Spin conditions in density-matrix bounds: MgNH₂ with N–H at 2 Å, (5e, 5o)

The model geometry is planar C2v, with these bond lengths in Å: Mg–N 1.90; each N–H 1.02. Angle: H1–N–H2 107°. From there N–H1 and N–H2 are set to 2 Å, the pieces moving rigidly. H is the Coulomb Hamiltonian of 5 electrons in the 5 natural orbitals of a ²A₁ CASSCF/def2-SVP solution, with 8 inner orbitals (5 a₁, 2 b₁, 1 b₂) kept full. This finite model is defined by its integrals in double precision, and its lower bounds say nothing about the continuum.

Orbitals (C2v labels; main atomic weights):
1 (b₂): σ(N–H); H 1s 51%, N 2p 47%
2 (a₁): σ(Mg–N, N–H); N 2p 50%, H 1s 43%
3 (a₁): on Mg; Mg 3s 75%, Mg 3p 15%
4 (a₁): σ*(N–H); H 1s 50%, N 2p 43%
5 (b₂): σ*(N–H); N 2p 51%, H 1s 48%

The determinant Φ with occupations |22100⟩ and unpaired spins up lies at −254.7019 hartree. E is H's lowest doublet eigenvalue, in millihartree (mEh) from there, and −E will be called the correlation energy. How much does each way of imposing the spin tighten the lower bound, and can the bounds order the doublet and the quartet of this H?

Energy bounds are rounded outwards (lower ones down, upper ones up). The gaps and percentages that follow come from the printed numbers.

⟨H⟩ is linear in the one- and two-electron density matrices (the moments), so its minimum under conditions that every state obeys is a lower bound, here certified in interval arithmetic. The minimizing moments are called the optimum. With annihilators a, occupations n = a†a and their total N, ⟨B†B⟩ ≥ 0 for any linear combination B of monomials aa (D), a†a† (Q) or a†a (G). For aaa (T1) or a†aa (T2), the three-electron terms cancel in ⟨B†B + BB†⟩ ≥ 0. T2′ is ⟨B†B + CC†⟩ ≥ 0, where C is of type a†aa and B adds single annihilators to it.

Full CI (39 ²A₁ functions) gives a state Ψ with the leading weights |22100⟩ 0.676, |11111⟩ 0.116, |20120⟩ 0.065, |02102⟩ 0.058, |00122⟩ 0.023, |02120⟩ 0.015 and occupations 1.665, 1.661, 1.002, 0.357, 0.316. Ψ proves E ≤ −175.207 and is numerically exact, so a lower bound's gap to that is its own slack. The lowest quartet (⁴A₁, led by |21110⟩ 0.459, |12101⟩ 0.365) is at most −123.296 and the lowest sextet (⁶A₁, led by |11111⟩ 1.00) is at most −64.3.

With only ⟨X(N − 5)⟩ = 0, for X = 1 or a†a, every spin is admitted. ⟨X(S_z − 1/2)⟩ = 0 admits every S ≥ 1/2. ⟨S²⟩ = 3/4 can also be put on spin-averaged moments. One can also fix ⟨S²⟩ together with any S_z of the doublet. In the top component, S_z = 1/2, which is Ψ's and has 3 ↑ and 2 ↓ electrons, ⟨S₋S₊⟩ = 3/4 − 1/2×3/2 = 0, so ⟨XS₊⟩ = 0 as well.

Lower bounds on E, with gaps over the correlation energy:
imposed | moments | DQG | DQG+T1 | DQG+T1+T2′ | seconds | ⟨S²⟩ at DQG
no spin | 106 | −186.11 (6.2%) | −178.22 (1.7%) | −175.956 (0.43%) | 0.04/0.06/0.2 | 0.50
S², averaged | 106 | −185.60 (5.9%) | −177.51 (1.3%) | −175.956 (0.43%) | 0.04/0.06/0.2 | 0.75
S_z = 1/2 alone | 249 | −181.39 (3.5%) | −176.136 (0.53%) | −175.553 (0.20%) | 0.08/0.1/0.7 | 0.76
S², S_z = 1/2, S₊ | 249 | −181.30 (3.5%) | −176.090 (0.50%) | −175.538 (0.19%) | 0.1/0.2/0.6 | 0.75

The top component closes 41% of the averaged DQG gap.

With S_z = 1/2 alone, the DQG optimum breaks ⟨XS₊⟩ = 0 for X = a†₃↓a₃↑.
term of XS₊ | Ψ | that optimum
a†₁↑a†₃↓a₃↑a₁↓ | 0.000 | 0.005
a†₂↑a†₃↓a₃↑a₂↓ | −0.006 | −0.015
n₃↓ − n₃↑n₃↓ | 0.011 | 0.033
a†₃↓a†₄↑a₄↓a₃↑ | −0.004 | −0.013
a†₃↓a†₅↑a₅↓a₃↑ | −0.001 | 0.003
sum | 0.000 | 0.013

Even in the top component, the DQG optimum violates T1, for example on orbitals 1 [σ(N–H)], 2 [σ(Mg–N, N–H)] and 5 [σ*(N–H)]. Take B₁ = a₅↑a₂↓a₂↑ and B₂ = a₅↑a₁↓a₁↑ (braces are anticommutators).
rounded mean of | Ψ | DQG
{B₁†, B₁} = n₂↑n₂↓n₅↑ + (1−n₂↑)(1−n₂↓)(1−n₅↑) = 1 − n₂↑ − n₂↓ − n₅↑ + n₂↑n₂↓ + n₂↑n₅↑ + n₂↓n₅↑ | 0.132 | 0.123
{B₂†, B₂} = n₁↑n₁↓n₅↑ + (1−n₁↑)(1−n₁↓)(1−n₅↑) | 0.024 | 0.003
{B₁†, B₂} = [n₅↑ + (1−n₅↑)]a†₂↑a†₂↓a₁↓a₁↑ = a†₂↑a†₂↓a₁↓a₁↑ | 0.052 | 0.059
In the last column the cross term's size exceeds the Cauchy–Schwarz limit √(0.123×0.003) = 0.019. For B = B₁ − 2B₂, ⟨B†B + BB†⟩ = 0.123 + 4×0.003 − 4×0.059 = −0.101, against 0.020 in Ψ. Alone, this 2×2 block gives E ≥ −180.96, closing 5.6% of the gap.

There too, the DQG optimum violates T2, for example on orbitals 1 [σ(N–H)], 2 [σ(Mg–N, N–H)] and 5 [σ*(N–H)]. Take B₁ = a†₁↓a₅↓a₂↑ and B₂ = a†₂↓a₅↓a₁↑.
rounded mean of | Ψ | DQG
{B₁†, B₁} = (1−n₁↓)n₂↑n₅↓ + n₁↓(1−n₂↑)(1−n₅↓) = n₁↓ − n₁↓n₂↑ − n₁↓n₅↓ + n₂↑n₅↓ | 0.133 | 0.133
{B₂†, B₂} = n₁↑(1−n₂↓)n₅↓ + (1−n₁↑)n₂↓(1−n₅↓) | 0.026 | −0.004
{B₁†, B₂} = −[n₅↓ + (1−n₅↓)]a†₂↑a†₂↓a₁↓a₁↑ = −a†₂↑a†₂↓a₁↓a₁↑ | −0.052 | −0.059
The last column's −0.004 for B₂ is already impossible, and the cross term makes it worse. For B = B₁ + 2B₂, ⟨B†B + BB†⟩ = 0.133 − 4×0.004 − 4×0.059 = −0.119, against 0.029 in Ψ. Alone, this 2×2 block gives E ≥ −180.96, closing 5.6% of the gap.

With averaged moments, the DQG optimum violates T1, for example on orbitals 1 [σ(N–H)], 2 [σ(Mg–N, N–H)] and 5 [σ*(N–H)]. Take B₁ = a₅↑a₂↓a₂↑ and B₂ = a₅↑a₁↓a₁↑.
rounded mean of | averaged Ψ | DQG
{B₁†, B₁} = n₂↑n₂↓n₅↑ + (1−n₂↑)(1−n₂↓)(1−n₅↑) = 1 − n₂↑ − n₂↓ − n₅↑ + n₂↑n₂↓ + n₂↑n₅↑ + n₂↓n₅↑ | 0.130 | 0.120
{B₂†, B₂} = n₁↑n₁↓n₅↑ + (1−n₁↑)(1−n₁↓)(1−n₅↑) | 0.024 | 0.002
{B₁†, B₂} = [n₅↑ + (1−n₅↑)]a†₂↑a†₂↓a₁↓a₁↑ = a†₂↑a†₂↓a₁↓a₁↑ | 0.052 | 0.060
In the last column the cross term's size exceeds the Cauchy–Schwarz limit √(0.120×0.002) = 0.015. For B = B₁ − 2B₂, ⟨B†B + BB†⟩ = 0.120 + 4×0.002 − 4×0.060 = −0.112, against 0.018 in the averaged Ψ.

The quartet is bounded with averaged moments and ⟨S²⟩ = 15/4. With the top component's bounds and the two trial energies, that encloses its height above the doublet.
conditions | quartet ≥ | at least | at most
DQG | −150.9 | −150.9 − (−175.207) = 24.307 | −123.296 − (−181.30) = 58.004
DQG+T1 | −135.13 | −135.13 − (−175.207) = 40.077 | −123.296 − (−176.090) = 52.794
DQG+T1+T2′ | −134.73 | −134.73 − (−175.207) = 40.477 | −123.296 − (−175.538) = 52.242
DQG proves that the doublet is the lower of the two in these orbitals, and the last rung pins the splitting to a width of 11.765, or 23% of the trial energies' difference.